The head of the 1 ← 0 band of ⁸⁷Rb⁸¹Br

For the ¹Σ⁺ state of ⁸⁷Rb⁸¹Br, let ρ = r/(3.026 Å) > 0 be the scaled bond length and z = 1 − 1/ρ. At rotational quantum number J, in cm⁻¹,

H_J = 0.04394(−d²/dρ² + J(J + 1)/ρ²) + V, V = 151100z² − 210000z³ − 74000z⁴ − 382000z⁵ + 11000000z⁶.

The constant B = 0.04394 belongs to the reduced mass 41.903 u. V was fitted to CCSD(T)/def2-TZVPP energies from 2.77 to 3.41 Å (rms error 0.4 cm⁻¹ about its unrounded minimum) and made to keep a single well outside that range; the rounded numbers define H_J.

Its eigenvalues are E(v, J), v = 0, 1, …. The R branch has lines R(J) = E(1, J + 1) − E(0, J). Find a J at which they stop rising and turn back, and prove it. All claims are about this model, not about experiment.

Bounds, including derived ones, are rounded outwards (lower ones down, upper ones up). Widths come from the rounded bounds, not all of which are printed.

An uncertified grid solution has rotational constants B₀ = 0.0438548 and B₁ = 0.0436842. With m = J + 1 the lines are then near 161.97 + 0.087539m − 0.0001706m², highest at J ≈ 255.6. The centrifugal term −4Dm³, with D = 0.04394²/151100 = 1.28×10⁻⁸, moves this to 231.3, and the grid's own lines peak at J = 227. A proof needs opposite signs for

R(227) − R(226) = E(1, 228) − E(1, 227) − E(0, 227) + E(0, 226),
R(228) − R(227) = E(1, 229) − E(1, 228) − E(0, 228) + E(0, 227).

Upper bounds alone decide neither. Sharp lower bounds up to v = 1 need a rough one on v = 2. Sturm's theorem gives V ≥ 116700(z + 0.0027)² − 4 on z < 1. This Kratzer potential has the exact levels 116700·1.0027²·(1 − g/n²) − 4, with g = 116700/0.04394 = 2655894.40 and n = v + ½ + √(g + (J + ½)²). Hence E(2, 226) ≥ 2568.4 (n = 1647.856087), E(2, 227) ≥ 2587.6 (n = 1647.994045), E(2, 228) ≥ 2606.9 (n = 1648.132599) and E(2, 229) ≥ 2626.3 (n = 1648.271750).

At J = 228, the 2 functions ρ^(1802 + k) exp(−1770ρ), k = 0, 1, have Ritz values θ = 2336.012, 2489.007, rounded up. The residuals (H − θᵢ)φᵢ of the Ritz vectors have the Gram matrix

G ≈ [5.369, −1.451; −1.451, 20.87].

The distances to 2606.9 are d = 270.9, 117.9. Lehmann's lower bounds are the eigenvalues of the matrix form of Temple's formula,

θᵢδᵢⱼ − Gᵢⱼ/√(dᵢdⱼ) ≈ [2335.992, 0.008; 0.008, 2488.830],

namely E(0, 228) ≥ 2335.991 and E(1, 228) ≥ 2488.829.

The table's first two rows take their upper bounds from ρ^1802 to ρ^1803, times exp(−1770ρ), and each later row adds one power at either end. Widths of enclosures are relative to 2B = 0.08788, the spacing of lines near the band's origin. Bounds that are not printed are kept to 7 decimals. Lehmann's times leave out optimizing the Kratzer potential and the exponents.

lower bounds | width of E(0, 228) | width of E(1, 228) | R(227) − R(226) | R(228) − R(227) | time
Kratzer | 9080% | 24300% | [−30, 30] | [−30, 30] | 200 ms
Lehmann, 2 functions | 24% | 203% | [−0.21, 0.20] | [−0.20, 0.21] | 20 ms
Lehmann, 4 functions | 0.14% | 199% | [−0.18, 0.18] | [−0.18, 0.18] | 20 ms
Lehmann, 6 functions | 0.0092% | 0.14% | [0.00001, 0.00029] | [−0.00042, −0.00015] | 30 ms
Lehmann, 8 functions | 0.00011% | 0.0014% | [0.0001501, 0.0001524] | [−0.0002857, −0.0002828] | 30 ms
Lehmann, 10 functions | 0.00011% | 0.00023% | [0.0001511, 0.0001516] | [−0.0002844, −0.0002839] | 40 ms

Both signs are first decided with 6 functions. The last row gives

J | E(0, J) | E(1, J + 1) | R(J)
226 | [2297.3092938, 2297.3092939] | [2469.6557017, 2469.6557018] | [172.3464078, 172.3464080]
227 | [2316.6148713, 2316.6148714] | [2488.9614305, 2488.9614307] | [172.3465591, 172.3465594]
228 | [2336.0000776, 2336.0000777] | [2508.3463527, 2508.3463528] | [172.3462750, 172.3462752]

So the R branch of ⁸⁷Rb⁸¹Br turns back at J = 227, about 10.4 cm⁻¹ above the band's origin. The rigid estimate 255.6 is 29 lines too late, and the corrected one, 231.3, is 4 lines too late.

Gaps and ratios use the printed bounds unless stated. Intermediate decimals and uncertified values are each rounded from full precision, but the formula for the lines and both estimates of J use the printed constants.